Pair binding on a complete bipartite graph of 4 and 4 sites in the repulsive Hubbard model, over a range of U

The eight sites have one orbital each, and the 16 bonds are 4–5, 1–5, 1–6, 1–7, 1–8, 2–5, 2–6, 2–7, 2–8, 3–5, 3–6, 3–7, 3–8, 4–6, 4–7 and 4–8. The Hamiltonian is H = −t Σ hᵢⱼ + U Σ nᵢ↑nᵢ↓, where hᵢⱼ = Σσ (c†ᵢσ cⱼσ + h.c.) hops along a bond. Here t = 1, so energies are in units of t.

E(N) is the lowest energy of this finite model with N electrons, and Δ = E(8) + E(6) − 2E(7) is negative when a pair binds. What is its sign throughout 3 ≤ U ≤ 12?

Lower bounds are rounded down, intervals where Δ's sign is proved are rounded inwards, and those that contain a change of sign outwards. Percentages come from the printed intervals.

The one-electron levels are ±4 and 0 (six times), so seven free electrons leave an open shell, with five in the six orbitals at 0. Values on a grid prove nothing in between, but each E is a minimum of functions linear in U, and so is concave. It therefore lies above the chord through any two lower bounds, between their points, and below the straight line ⟨H(U)⟩ of any one trial state, whose slope is that state's number of doubly occupied sites. The lower bounds below come from verified Cholesky factorizations (the numbers of multiplets are 3136 for N = 6, 3920 for N = 7 and 4900 for N = 8; 48 s in all), and the lines from the lowest state at each point, rounded upwards.

U | E(6) ≥ | line above E(6) | E(7) ≥ | line above E(7) | E(8) ≥ | line above E(8)
3 | −6.7582 | −7.5591 + 0.267U | −6.2543 | −7.5631 + 0.4363U | −5.8556 | −7.5773 + 0.574U
4.5 | −6.4220 | −7.2658 + 0.1876U | −5.6863 | −7.1528 + 0.326U | −5.0795 | −7.1718 + 0.465U
6 | −6.1813 | −7.0035 + 0.1371U | −5.2624 | −6.7246 + 0.2438U | −4.4493 | −6.7212 + 0.3787U
8 | −5.9529 | −6.7129 + 0.0951U | −4.8553 | −6.2067 + 0.169U | −3.7840 | −6.1137 + 0.2913U
8.5 | −5.9073 | −6.6501 + 0.0874U | −4.7744 | −6.0912 + 0.155U | −3.6429 | −5.9663 + 0.2734U
9 | −5.8653 | −6.5908 + 0.0807U | −4.7002 | −5.9817 + 0.1425U | −3.5105 | −5.8217 + 0.2569U
12 | −5.6704 | −6.2979 + 0.0524U | −4.3599 | −5.4387 + 0.09U | −2.8634 | −5.028 + 0.1804U

The lines above E(7) from U = 9 and 12 meet at U ≈ 10.34286, at a height of −4.5078. The rival chord, under the mean of E(6) and E(8), is at −4.4995 there and clears both ends too, so Δ > 0 on that whole interval. Between U = 4.5 and 3, the chord under E(7) minus the line −7.2188 + 0.3263U above the mean of E(6) and E(8) goes from 0.06415 to −0.0144, which gives Δ < 0 from 4.5 down to 3.275. Between U = 9 and 8.5, the chord under the mean of E(6) and E(8) minus the line −5.9817 + 0.1425U above E(7) goes from 0.0113 to −0.00465, which gives Δ > 0 from 9 down to 8.646. The points were chosen one at a time, each near the middle of a long stretch that was still open. Using every interval's chords and the lines from its two ends, they decide this much:

point added | proved | share of the range left open
3 and 12 | Δ < 0 on (3, 3.24); Δ > 0 on (11.33, 12) | 90%
8 | Δ < 0 on (3, 3.37) and (7.86, 8.17); Δ > 0 on (10.48, 12) | 76%
6 | Δ < 0 on (3, 3.58) and (5.28, 8.17); Δ > 0 on (10.48, 12) | 45%
9 | Δ < 0 on (3, 3.58) and (5.28, 8.32); Δ > 0 on (8.71, 12) | 23%
4.5 | Δ < 0 on (3, 8.32); Δ > 0 on (8.71, 12) | 4.3%
8.5 | Δ < 0 on (3, 8.51); Δ > 0 on (8.58, 12) | 0.78%

Δ changes sign somewhere in 8.51 ≤ U ≤ 8.58. Repulsion alone thus binds a pair here: at U = 4.5, two copies of the cluster gain at least 0.1283 (in units of t) by holding 6 and 8 electrons instead of 7 each.